Weighted Anderson clusters for the spin-1 Heisenberg chain of corner-sharing pentagons

Each cell n ∈ ℤ has spins aₙ, bₙ, cₙ and dₙ of length 1 (ħ = 1), and

H = Σₙ [aₙ·bₙ + bₙ·dₙ + dₙ·aₙ₊₁ + aₙ·cₙ + cₙ·aₙ₊₁].

Bound the ground-state energy per cell, e, by sharing each coupling among its copies in a finite cluster, equally and then optimally.

Gaps come from the printed, rounded bounds.

If the translates of K add up to H, then e is at least K's lowest level. All bounds are verified and rounded outwards. On the consecutive sites a₁, b₁, c₁, d₁, a₂ (written a₁…a₂), equal shares give

K = a₁·b₁ + b₁·d₁ + d₁·a₂ + a₁·c₁ + c₁·a₂.

The lowest sectors of K begin at −(5 + √65)/2 ≈ −6.5311 for total spin 0 (6 multiplets), −5.567 for 1 (15), −3.921 for 2 (15) and −1.618 for 3 (10). So e ≥ −6.532.

On a₁…b₂, equal shares give

K = (1/2) (a₁·b₁ + a₂·b₂) + b₁·d₁ + d₁·a₂ + a₁·c₁ + c₁·a₂.

The lowest sectors of K begin at −6.2383 for total spin 0 (15 multiplets), −6.188 for 1 (36), −5.406 for 2 (40) and −3.897 for 3 (29). So e ≥ −6.239.

The lowest multiplet has ⟨a₁·b₁⟩ = 0.29 and ⟨a₂·b₂⟩ = −1.53. To first order, moving part of a positive coupling to a copy with a higher mean raises the level. Optimizing and rounding gives

K = 0.525 a₁·b₁ + 0.475 a₂·b₂ + b₁·d₁ + d₁·a₂ + a₁·c₁ + c₁·a₂.

The lowest sectors of K begin at −6.1932 for total spin 0, −6.1933 for 1, −5.395 for 2 and −3.879 for 3. So e ≥ −6.194.

Matrix-product states of bond dimension χ give e ≤ −4.845 (χ = 2), −5.363 (χ = 4), −5.449 (χ = 8), −5.474 (χ = 16) and −5.480 (χ = 32 to 48). For 8 of the 13 clusters tried, picked by their results, the table has the lower bound with equal shares, that level's total spin, and the bound with optimized shares. A gap is the distance to −5.480 as a fraction of |e| ≈ 5.480.

cluster | spins | states | equal shares | total spin | gap | optimized | gap | time
a₁…a₂ | 5 | 243 | −6.532 | 0 | 19% | −6.532 | 19% | 0.01 s
a₁…b₂ | 6 | 729 | −6.239 | 0 | 14% | −6.194 | 13% | 0.02 s
a₁…c₂ | 7 | 2187 | −5.994 | 2 | 9.4% | −5.994 | 9.4% | 0.05 s
b₁…d₂ | 7 | 2187 | −6.479 | 1 | 18% | −6.479 | 18% | 0.01 s
c₁…a₃ | 7 | 2187 | −5.994 | 2 | 9.4% | −5.994 | 9.4% | 0.04 s
d₁…b₃ | 7 | 2187 | −6.455 | 1 | 18% | −6.091 | 11% | 0.04 s
a₁…d₂ | 8 | 6561 | −6.166 | 1 | 13% | −5.993 | 9.4% | 0.1 s
a₁…a₃ | 9 | 19683 | −5.957 | 1 | 8.7% | −5.812 | 6.1% | 0.5 s

So −5.812 ≤ e ≤ −5.480. The lower bound comes from the row a₁…a₃, whose shares are listed below. The cluster b₁…d₂, which cuts a₁·b₁, a₁·c₁ on the left and d₂·a₃, c₂·a₃ on the right, leaves an optimized gap of 0.999, which is 1.9 times the 0.514 of a₁…c₂, which cuts d₀·a₁, c₀·a₁ on the left and b₂·d₂, c₂·a₃ on the right. On d₁…b₃ optimizing gains 0.364. With the rest kept equal, reweighting aₙ·bₙ alone recovers 70% of the unrounded gain; dₙ·aₙ₊₁ alone, 70% (separate gains need not add up).

On a₁…a₃, the rounded shares below, listed from left to right, prove e ≥ −5.812. At the optimum, some state of the lowest level gives all copies of a term one mean. The means are uncertified.

term | copies' means at equal shares | new shares | common mean at the optimum | trial state
aₙ·bₙ | −1.32, −1.01 | 0.25, 0.75 | −1.118 | −0.930
bₙ·dₙ | −1.31, −1.31 | 0.5, 0.5 | −1.367 | −1.494
dₙ·aₙ₊₁ | −1.01, −1.32 | 0.75, 0.25 | −1.118 | −0.930
aₙ·cₙ | −1.31, −1.01 | 0.33, 0.67 | −1.104 | −1.064
cₙ·aₙ₊₁ | −1.01, −1.31 | 0.67, 0.33 | −1.104 | −1.064

With coupling J on cₙ·aₙ₊₁, the cluster a₁…b₂ has these rounded best shares. The upper bounds use χ ≤ 16.

J | equal-share bound | shares of aₙ·bₙ | e ≥ | e ≤
0.25 | −5.916 | 1, 0 | −5.666 | −5.183
0.5 | −5.909 | 0.75, 0.25 | −5.717 | −5.116
1.5 | −6.853 | 0.499, 0.501 | −6.853 | −6.095
2 | −7.583 | 0.496, 0.504 | −7.583 | −6.882